Weighted clusters for the spin-1/2 XXZ model on a four-coordinated tetragonal net, J = (1, 1, 1), Δ = 1.5

Spins 1/2 sit on an infinite four-coordinated tetragonal net. Its 3D cell has eight sites (A1 to A8), and A7(−1,1,0) is A7 shifted by (−1,1,0) cells. Each cell's 16 bonds form three symmetry classes:
class 1, J₁ = 1: A1–A7(−1,1,0), A2–A5(0,1,0), A3–A4, A6–A8(−1,0,0) (making dimers)
class 2, J₂ = 1: A1–A2, A1–A2(0,0,1), A3–A6, A3–A6(0,0,1), A4–A5, A4–A5(0,0,1), A7–A8, A7–A8(0,0,1) (making chains)
class 3, J₃ = 1: A1–A3, A2–A6, A4–A7, A5–A8 (making dimers)
H = Σ J (SˣᵢSˣⱼ + SʸᵢSʸⱼ + Δ SᶻᵢSᶻⱼ) counts each bond once, with Δ = 1.5 and ħ = 1. Bound the ground-state energy per site, e.

Bounds are rounded outwards (lower ones down, upper ones up). Gaps and percentages come from the printed numbers.

Let t₁, t₂, t₃ be the means of ⟨SˣSˣ + SʸSʸ⟩ over each class and z₁, z₂, z₃ those of ⟨SᶻSᶻ⟩ over each class. Then e = 0.5 t₁ + t₂ + 0.5 t₃ + 0.75 z₁ + 1.5 z₂ + 0.75 z₃. One bond splits by its total Sᶻ, with levels −0.875, 0.125, 0.375. Term by term, e ≥ −2 × 0.875 = −1.7500.

Any state bounds e from above. These repeat a unit along the given cell vectors, perhaps with commuting or disjoint gates on top, so that interval arithmetic can evaluate them on the infinite lattice.
optimized unit | repeated by | e ≤
16 unentangled spins | (1,1,0) (1,−1,0) (0,0,1) | −0.75 + 10⁻⁶
16 spins with 32 commuting gates exp(−iθSᶻSᶻ), one a bond, in local axes | (1,1,0) (1,−1,0) (0,0,1) | −0.8516
one 16-site cluster | (1,1,0) (1,−1,0) (0,0,1) | −0.8155
one 16-site cluster joined by four 4-site gates | (1,1,0) (1,−1,0) (0,0,1) | −0.8514

For Anderson's cluster bound, spread one cell's total couplings, 4 for t₁, 8 for t₂, 4 for t₃, 6 for z₁, 12 for z₂ and 6 for z₃, over the matching terms in a cluster, to make an operator W. Averaged over its symmetry copies, ⟨W⟩ = 8e in the ground state, so e ≥ λ/8 for its lowest eigenvalue λ. The weights can be tuned, and other terms added with weights that cancel over equivalent places, since neither changes that average. These are five of 38 clusters tried with tuned weights, each the best trade-off of bound and simplicity in its size range, except IV, picked as a weaker contrast:
I, A1 with its four neighbours and two further sites: A1, A3, A7(−1,1,0), A2, A2(0,0,1), A6, A6(0,0,1)
II, A1 with its four neighbours and four further sites: A1, A3, A7(−1,1,0), A4(−1,1,0), A4, A2, A2(0,0,1), A6, A6(0,0,1)
III, a square with its eight neighbours: A1, A2, A6, A3, A1(0,0,−1), A2(0,0,1), A3(0,0,−1), A6(0,0,1), A4, A5(0,1,0), A8(−1,0,0), A7(−1,1,0)
IV, a class-3 bond with its six neighbours and four further sites: A1, A3, A4, A7(−1,1,0), A2, A6, A2(0,0,1), A6(0,0,1), A1(0,0,1), A1(0,0,−1), A3(0,0,1), A3(0,0,−1)
V, a class-1 bond with its six neighbours and six further sites: A1, A7(−1,1,0), A3, A4(−1,1,0), A4, A3(−1,1,0), A2, A2(0,0,1), A8(−1,1,0), A8(−1,1,1), A6, A6(0,0,1), A5(−1,1,0), A5(−1,1,1)

The table has certified lower bounds on e, with the number of free weights in brackets. The gap is from a row's best bound to the best trial state's energy, relative to that energy's magnitude, 0.8516.
cluster | sites | bonds by class | equal weights | tuned weights | added pair terms | added four-site terms | gap | seconds
I | 7 | 1+4+3 | −1.0081 | −0.9172 (4) | −0.9064 (8) | −0.9054 (41) | 6.3% | 0.3
II | 9 | 2+4+4 | −0.9602 | −0.9000 (8) | −0.8934 (20) | not run | 4.9% | 0.5
III | 12 | 4+6+4 | −0.9306 | −0.8854 (4) | −0.8826 (10) | not run | 3.6% | 2
IV | 12 | 2+8+5 | −1.0277 | −0.8949 (6) | −0.8869 (12) | not run | 4.1% | 2
V | 14 | 3+8+6 | −0.9495 | −0.8806 (6) | −0.8771 (16) | not run | 3.0% | 7
On V, tuned weights close 70% of the gap from −0.9495 and added pair terms 3.6%.

Number the sites of III from 1 to 12. Each row's terms share its weight evenly.
for | terms | equal weight | mean in a ground state of that W | tuned weight
t₁ | 1–12, 2–10, 3–11, 4–9 | 4 | −0.212 | 4
t₂ | 1–2, 3–4 | 8/3 | −0.122 | 3.6
t₂ | 1–6, 2–5, 3–7, 4–8 | 16/3 | −0.196 | 4.4
t₃ | 1–4, 2–3 | 2 | −0.112 | 3.5
t₃ | 5–7, 6–8 | 2 | −0.260 | 0.5
z₁ | 1–12, 2–10, 3–11, 4–9 | 6 | −0.208 | 6
z₂ | 1–2, 3–4 | 4 | −0.160 | 7.4
z₂ | 1–6, 2–5, 3–7, 4–8 | 8 | −0.186 | 4.6
z₃ | 1–4, 2–3 | 3 | −0.160 | 7.5
z₃ | 5–7, 6–8 | 3 | −0.210 | −1.5
Equal weights let t₂ be −0.196 on 1–6 but −0.122 on the equivalent 1–2. Tuning gives these two terms the weights 1.1 and 1.8, and both means become −0.153 in a mixture of the tuned W's lowest states. For total Sᶻ = 0, 1, 2, 3, 4, W's lowest levels are −7.0832, −6.9394, −6.7458, −6.2468, −5.5948, and no other sector goes below the least of them. With these rounded weights, interval Cholesky factorization proves W ≥ −7.0832, so e ≥ −0.8854.

That optimum still tells apart operators that the lattice makes equivalent. Added terms equalize the set below, the best of up to four tried, using one of the six further free weights.
added terms | mean beforehand | weight
Sᶻ₁Sᶻ₁₁, Sᶻ₂Sᶻ₉, Sᶻ₃Sᶻ₁₂, Sᶻ₄Sᶻ₁₀ | −0.186 | 4
Sᶻ₅Sᶻ₁₁, Sᶻ₆Sᶻ₉, Sᶻ₇Sᶻ₁₀, Sᶻ₈Sᶻ₁₂ | −0.199 | −4
The ten earlier weights are now 4, 4, 4, 4, 0, 6, 6.3, 5.7, 6.1, −0.1. With this rounding, W ≥ −7.0622, so e ≥ −0.8828, a gain of 0.0026. The table's −0.8826 comes from a separate certificate, with all ten free weights tuned to seven decimals.

The best lower bound is the table's entry for V with added pair terms, whose certificate isn't printed. So −0.8771 ≤ e ≤ −0.8516, which is 0.1016 to 0.1271 below the unentangled state's −0.75. Quantum Monte Carlo on 1024 sites at temperature 1/40 gives an uncertified −0.8589 ± 0.0001, 71% of the way from the lower bound to the upper.
uncertified mean | optimum of cluster V | best trial state | difference × coefficient in e
t₁ | −0.1447 | −0.0935 | 0.0256
t₂ | −0.1553 | −0.0935 | 0.0618
t₃ | −0.1369 | −0.0935 | 0.0217
z₁ | −0.1902 | −0.2215 | −0.0235
z₂ | −0.1970 | −0.2215 | −0.0368
z₃ | −0.1904 | −0.2215 | −0.0233
The last column adds up to 0.0255, which is cluster V's gap.

Retuning cluster III, without added terms, at other values of Δ gives these bounds, beside some of its uncertified means:
Δ | e ≥ | z₁ | z₂ | z₃
0 | −0.5728 | −0.05 | −0.05 | −0.05
0.5 | −0.6323 | −0.07 | −0.07 | −0.07
1 | −0.7237 | −0.12 | −0.12 | −0.12
2 | −1.0981 | −0.23 | −0.22 | −0.22
2.5 | −1.3277 | −0.24 | −0.23 | −0.23
3.5 | −1.8051 | −0.24 | −0.24 | −0.24
Used as a trial state at another Δ, the original ground state has energy e + (0.5 z₁ + z₂ + 0.5 z₃)(Δ − 1.5), which can't be below that row's bound. Since e ≤ −0.8516, Δ = 2.5 gives 0.5 z₁ + z₂ + 0.5 z₃ ≥ (−1.3277 + 0.8516)/1 ≥ −0.477 and Δ = 1 gives 0.5 z₁ + z₂ + 0.5 z₃ ≤ (−0.7237 + 0.8516)/(−0.5) ≤ −0.255.